Anticommutation bounds for the XY model on a 16-site fragment of the simple cubic lattice

With Pauli matrices X, Y, Z on 16 sites, H is the sum of
3XᵢXⱼ − YᵢYⱼ on i–j = 1–4, 2–3, 2–7, 3–4, 3–8, 3–11, 4–5, 4–12, 5–6, 5–9, 5–13, 6–10, 7–8, 9–10, 11–12, 11–14, 12–13, 12–15, 13–16, 14–15, 15–16
Bound its lowest eigenvalue E₀.

Bounds, including those on the stars' eigenvalues, are rounded outwards (lower ones down, upper ones up). Percentages come from the printed bounds.

The 42 terms alone give E₀ ≥ −21×3 − 21×1 = −84. If strings P anticommute in pairs, (Σ cP)² = Σ c². Split H into such groups, and add up their minima:
  3X₁X₄ − Y₄Y₅ ≥ −√10
  −Y₁Y₄ + 3X₄X₁₂ ≥ −√10
  3X₂X₃ − Y₂Y₇ ≥ −√10
  −Y₂Y₃ + 3X₃X₈ ≥ −√10
  3X₂X₇ − Y₇Y₈ ≥ −√10
  3X₃X₄ − Y₃Y₁₁ ≥ −√10
  −Y₃Y₄ + 3X₄X₅ ≥ −√10
  −Y₃Y₈ + 3X₇X₈ ≥ −√10
  3X₃X₁₁ − Y₁₁Y₁₂ ≥ −√10
  −Y₄Y₁₂ + 3X₁₁X₁₂ ≥ −√10
  3X₅X₆ − Y₅Y₉ ≥ −√10
  −Y₅Y₆ + 3X₅X₉ ≥ −√10
  3X₅X₁₃ − Y₁₂Y₁₃ ≥ −√10
  −Y₅Y₁₃ + 3X₁₃X₁₆ ≥ −√10
  3X₆X₁₀ − Y₉Y₁₀ ≥ −√10
  −Y₆Y₁₀ + 3X₉X₁₀ ≥ −√10
  3X₁₁X₁₄ − Y₁₄Y₁₅ ≥ −√10
  −Y₁₁Y₁₄ + 3X₁₄X₁₅ ≥ −√10
  3X₁₂X₁₃ − Y₁₃Y₁₆ ≥ −√10
  3X₁₂X₁₅ − Y₁₅Y₁₆ ≥ −√10
  −Y₁₂Y₁₅ + 3X₁₅X₁₆ ≥ −√10
So E₀ ≥ −21×√10 ≥ −66.408.

Or split H into stars, each with half of each of one site's bonds. Their lowest eigenvalues are at least −2 for {1}, −3.163 for {2,6…10,14,16}, −6.114 for {3,4,5,12} and −4.646 for {11,13,15}, so E₀ ≥ −65.698.

From above, take a stabilizer state with X₁X₄ = X₂X₃ = X₂X₇ = X₃X₄ = X₃X₈ = X₃X₁₁ = X₄X₅ = X₄X₁₂ = X₅X₆ = X₅X₉ = X₅X₁₃ = X₆X₁₀ = X₁₁X₁₄ = X₁₂X₁₅ = X₁₃X₁₆ = −1. Then X₇X₈ = X₂X₃·X₂X₇·X₃X₈ = −1, X₉X₁₀ = X₅X₆·X₅X₉·X₆X₁₀ = −1, X₁₁X₁₂ = X₃X₄·X₃X₁₁·X₄X₁₂ = −1, X₁₂X₁₃ = X₄X₅·X₄X₁₂·X₅X₁₃ = −1, X₁₄X₁₅ = X₃X₄·X₃X₁₁·X₄X₁₂·X₁₁X₁₄·X₁₂X₁₅ = −1 and X₁₅X₁₆ = X₄X₅·X₄X₁₂·X₅X₁₃·X₁₂X₁₅·X₁₃X₁₆ = −1. The other 21 terms average 0, as each anticommutes with one of these (Y₁Y₄ with X₃X₄, Y₂Y₃ with X₂X₇, Y₂Y₇ with X₂X₃, Y₃Y₄ with X₁X₄, Y₃Y₈ with X₂X₃, Y₃Y₁₁ with X₂X₃, Y₄Y₅ with X₁X₄, Y₄Y₁₂ with X₁X₄, …). So E₀ ≤ −21×3 = −63.

A Lanczos vector on 65,536 states certifies E₀ ≤ −64.04737. Relative to that upper bound, the groups are 3.7% off, the stars 2.6% and the stabilizer state 1.6%. A moment bound minimizes ⟨H⟩ requiring only ⟨O†O⟩ ≥ 0, for O in the span of 1 and:
  the 48 single Paulis (156 moments after symmetry): no gain over −84
  the 42 terms, knowing only which anticommute (Lovász): E₀ ≥ −66.408, 3.7% off
  the terms, with their true products (276 moments, 0.1 s): E₀ ≥ −66.408, 3.7% off
  + all strings on a site or bond (1260 moments, 1 s): E₀ ≥ −64.286, 0.37% off
  + products of touching terms (3104 moments, 17 s): E₀ ≥ −64.0565, 0.014% off

Uncertified means of each type of term:
term | Lovász | last relaxation | a ground state
XX | −0.949 | −0.982 | −0.983
YY | 0.316 | 0.104 | 0.102